Two qubits with Heisenberg exchange, and one mode with transverse coupling

With Pauli matrices X, Y, Z and an untruncated oscillator a, in units of a's quantum,
H = 0.5(X₁X₂ + Y₁Y₂ + Z₁Z₂) + a†a + 0.5(X₁ − X₂)(a + a†).
Bound the ground energy E from below, by sums of squares and by constraints on the ground state's moments.

Bounds are rounded outwards (lower ones down, upper ones up). Gaps and percentages come from the printed numbers, unless stated otherwise.

H is real and commutes with X₁X₂, Y₁Y₂(−1)^(a†a) and the relabelling (2 → 1, 1 → 2, a → −a). A Ritz state with up to 10 quanta gives E ≤ −1.936545, which is S ≈ 0.437 below the uncoupled level at −1.500. Dropping the square A†A with A = 0.5(X₁ − X₂) + a leaves −0.5 + X₁X₂ + 0.5(Y₁Y₂ + Z₁Z₂), so E ≥ −2.5000, a gap of 1.3 S.

Any other squares A†A may be dropped too, if what remains acts on the qubits alone. Letting A combine a, a† and qubit operators of the same symmetry gives −2.0287, closing 84% of that gap. Further terms in A, the best pair first, with the runners-up in brackets:
Y₁Y₂a and Y₁Y₂a†: −1.9582, 96% closed (in their place, the pair with Z₁Z₂a would reach about −1.9582 and that with X₁X₂a −2.0287).

Rounded, such a certificate is H = R + Σ Qᵢⱼvᵢ†vⱼ, with Q positive semidefinite and given by its lower triangle:
v = (X₁ − X₂, i(Y₁Z₂ − Z₁Y₂), a, a†, Y₁Y₂a, Y₁Y₂a†),
Q = [0.171; −0.137, 0.171; 0.19, −0.06, 0.452; 0.06, −0.06, 0, 0.048; −0.06, 0.19, 0.048, 0, 0.452; −0.06, 0.06, 0, −0.048, 0, 0.048].
Expanding reproduces H's terms with oscillators, here up to adjoints and relabelling:
X₁a: 0.19 + 0.06 + 0.19 + 0.06 = 0.5
a†a: 0.452 + 0.048 + 0.452 + 0.048 = 1
iY₁Z₂a: 0.06 − 0.06 + 0.06 − 0.06 = 0
Y₁Y₂a†a: 2·0.048 − 2·0.048 = 0
What remains is R = −0.78 + 1.184X₁X₂ + 0.048(Y₁Y₂ − Z₁Z₂), whose lowest eigenvalue gives E ≥ −1.964. This short version closes 95% of the first gap.

Allowing every A that is linear in the oscillator is the same as minimizing ⟨H⟩ over moments of degree 2 with all ⟨A†A⟩ ≥ 0, and gives −1.9582. An eigenstate also has ⟨[H, O]⟩ = 0, which that optimum violates. For example, with shares from unrounded bounds:
[H, X₁a] = −0.5 + 0.5X₁X₂ − X₁a + i(Y₁Z₂a − Z₁Y₂a) has the mean 0.080. Imposed alone, it closes 19% of what is left.
[H, iY₁Z₂a] = −0.5(Y₁Y₂ + Z₁Z₂) + X₁a − X₂a − iY₁Z₂a − Y₁Y₂a² − Y₁Y₂a†a − Z₁Z₂a² − Z₁Z₂a†a has the mean 0.080. Imposed alone, it closes 1.6% of what is left.
A ground state has ⟨O†[H, O]⟩ ≥ 0 as well, since O cannot lower its energy. One case limits the fourth moment:
O = a²: ⟨X₁a†²a − X₂a†²a + 2a†²a²⟩ ≤ 0.

In the table O runs over the products whose commutator fits the degree, and ⟨Oᵢ†[H, Oⱼ]⟩ is a positive matrix.
constraints | moments | lower bound | gap/S | time
degree 2: squares | 13 | −1.9582 | 0.050 | 10 ms
and [H, O] | 13 | −1.9450 | 0.019 | 10 ms
and O†[H, O] | 13 | −1.9450 | 0.019 | 30 ms
degree 4: squares alone | 29 | −1.9582 | 0.050 | 30 ms
and O†[H, O] for O = a² | 29 | −1.9376 | 0.0024 | 20 ms
and [H, O] | 29 | −1.93702 | 0.0011 | 30 ms
and O†[H, O] | 29 | −1.936588* | 9.8e-5 | 60 ms
*Proved, but the solver was too inaccurate to tell whether these constraints give more.
Squares of degree 4 alone gain nothing, as their quartic terms cannot cancel. The solver's residuals are bounded with the ground state's ‖aᵏψ‖ ≤ 1, which follows from taking those powers for O. Maximizing ⟨H⟩ under the last row's constraints gives E ≤ −1.936512 with no trial state.

With ⟨H⟩ held below the Ritz bound, the sixth row encloses these moments of the equal mixture of ground states:
moment | first row's optimum (uncertified) | proved
⟨X₁X₂⟩ | −1.000 | [−1.0000, −0.9996]
⟨Y₁Y₂⟩ | −0.661 | [−0.688, −0.685]
⟨Z₁Z₂⟩ | −0.661 | [−0.688, −0.685]
⟨X₁a⟩ | −0.639 | [−0.573, −0.570]
⟨a²⟩ | 0.639 | [0.570, 0.573]
⟨a†a⟩ | 0.481 | [0.391, 0.395]